Six pairs in 12 levels of a Dirac cone, with constant pairing

A grain has 12 twofold levels at ε₁, …, ε₁₂ = 0, 0.5, 1.1, 1.8, 2.6, 3.8, 7.2, 8.4, 9.2, 9.9, 10.5, 11. With b_i† creating a pair in level i and n_i = b_i†b_i = 0 or 1, H = Σ 2ε_i n_i − Σ G_ij b_i†b_j, where G_ij = 0.5 for all i and j. Bound the lowest energy E of 12 electrons that are all paired (924 states).

Bounds are rounded outwards (lower ones down, upper ones up). Gaps come from the printed numbers.

The best single filling of six levels gives E ≤ 19.6 − 3 = 16.6. Second-order perturbation theory lowers that by 0.5²/6.8 + 0.5²/9.2 + 0.5²/9.2 + 0.5²/10.8 + … (36 terms) ≈ 0.623, to 15.977, which the bounds below show to be over E. ⟨H⟩ is linear in the positive matrix P_ij = ⟨b_i†b_j⟩ of trace 6, and a single pair's energies are ≥ −1.64, 0.54, 1.79, 3.21, …, so E ≥ 6·(−1.64) = −9.84. Yang's cap of 6·7/12 = 7/2 on P's eigenvalues gives E ≥ (7/2)·(−1.64) + (5/2)·0.54 ≥ −4.39.

Projected BCS gives E ≤ 15.636 and diagonalization gives E ≤ 15.611, a gain of 0.989 on the single filling, and gaps are shares of that. Minimizing ⟨H⟩ under more and more conditions that every state obeys (⪰ 0 marks a Gram matrix) gives lower bounds:
(1) P ⪰ 0, ⟨n_i⟩ ≤ 1 and Σ⟨n_i⟩ = 6 (78 moments, 40 ms): E ≥ −2.987, gap 1880%. This optimum has |P(1,2)| = 1.00, above √((1 − ⟨n₁⟩)(1 − ⟨n₂⟩)) = √((1 − 1.00)(1 − 1.00)), which (2) forbids.
(2) Holes, ⟨b_i b_j†⟩ ⪰ 0 (78 moments, 40 ms): E ≥ 15.552, gap 6.0%.
(3) Positive density matrices for all 66 sets of two levels (144 moments, 0.2 s): E ≥ 15.552, no gain to these digits.
(4) ⟨n_i n_j⟩ ⪰ 0 and Σ_j ⟨n_i n_j⟩ = 6⟨n_i⟩ (144 moments, 0.2 s): E ≥ 15.584, gap 2.7%.
(5) The 24 matrices ⟨m b_i†b_j + (1 − m) b_j b_i†⟩ ⪰ 0, with m = n_k or 1 − n_k and i, j ≠ k (144 moments, 0.3 s): E ≥ 15.584, no gain to these digits.
(6) Both halves of (5) separately, with Σ_(k≠i,j) ⟨n_k b_i†b_j⟩ = 5 P_ij for i ≠ j (804 moments, 1 s): E ≥ 15.589, gap 2.2%.
At (5), dropping (2) gives 15.552, (3) gives 15.552 and (4) gives 15.552.

Some of the moments at some of these optima (uncertified), beside the trial states':
optimum | (1) | (2) | (4) | (6) | projected BCS | diagonalization
⟨n₁⟩ | 1.00 | 0.99 | 0.99 | 0.99 | 0.99 | 0.99
⟨n₃⟩ | 1.00 | 0.98 | 0.98 | 0.98 | 0.99 | 0.99
⟨n₄⟩ | 1.00 | 0.98 | 0.98 | 0.98 | 0.98 | 0.98
⟨n₅⟩ | 1.00 | 0.97 | 0.97 | 0.97 | 0.98 | 0.98
⟨n₆⟩ | 0.65 | 0.95 | 0.96 | 0.96 | 0.96 | 0.96
⟨n₇⟩ | 0.10 | 0.05 | 0.04 | 0.04 | 0.04 | 0.04
⟨n₈⟩ | 0.07 | 0.03 | 0.03 | 0.03 | 0.02 | 0.02
⟨n₉⟩ | 0.06 | 0.02 | 0.02 | 0.02 | 0.02 | 0.02
⟨n₁₀⟩ | 0.05 | 0.02 | 0.02 | 0.02 | 0.01 | 0.01
⟨n₁₂⟩ | 0.04 | 0.01 | 0.01 | 0.01 | 0.01 | 0.01
P(6,1) | 0.80 | 0.03 | 0.02 | 0.02 | 0.02 | 0.02
P(6,5) | 0.80 | 0.04 | 0.03 | 0.03 | 0.03 | 0.03
P(6,7) | 0.26 | 0.14 | 0.15 | 0.14 | 0.11 | 0.12
P(6,8) | 0.21 | 0.10 | 0.10 | 0.10 | 0.09 | 0.09
P(6,12) | 0.15 | 0.06 | 0.05 | 0.06 | 0.06 | 0.06
P's top eigenvalue | 6.00 | 1.24 | 1.20 | 1.20 | 1.17 | 1.19

In all, E is 15.589 to 15.611, with the lower bound from step (6), whose own certificate isn't printed. Other sectors are bounded by separate runs of step (6) and of the trial states. A single electron added to level 7 blocks it and brings ε = 7.2, for an energy of 23.106 to 23.115, while 6 pairs have 15.589 to 15.611 and 7 have 29.037 to 29.081. The first minus the mean of the other two, an odd–even difference, is 0.760 to 0.802, so an unpaired electron in this level costs energy.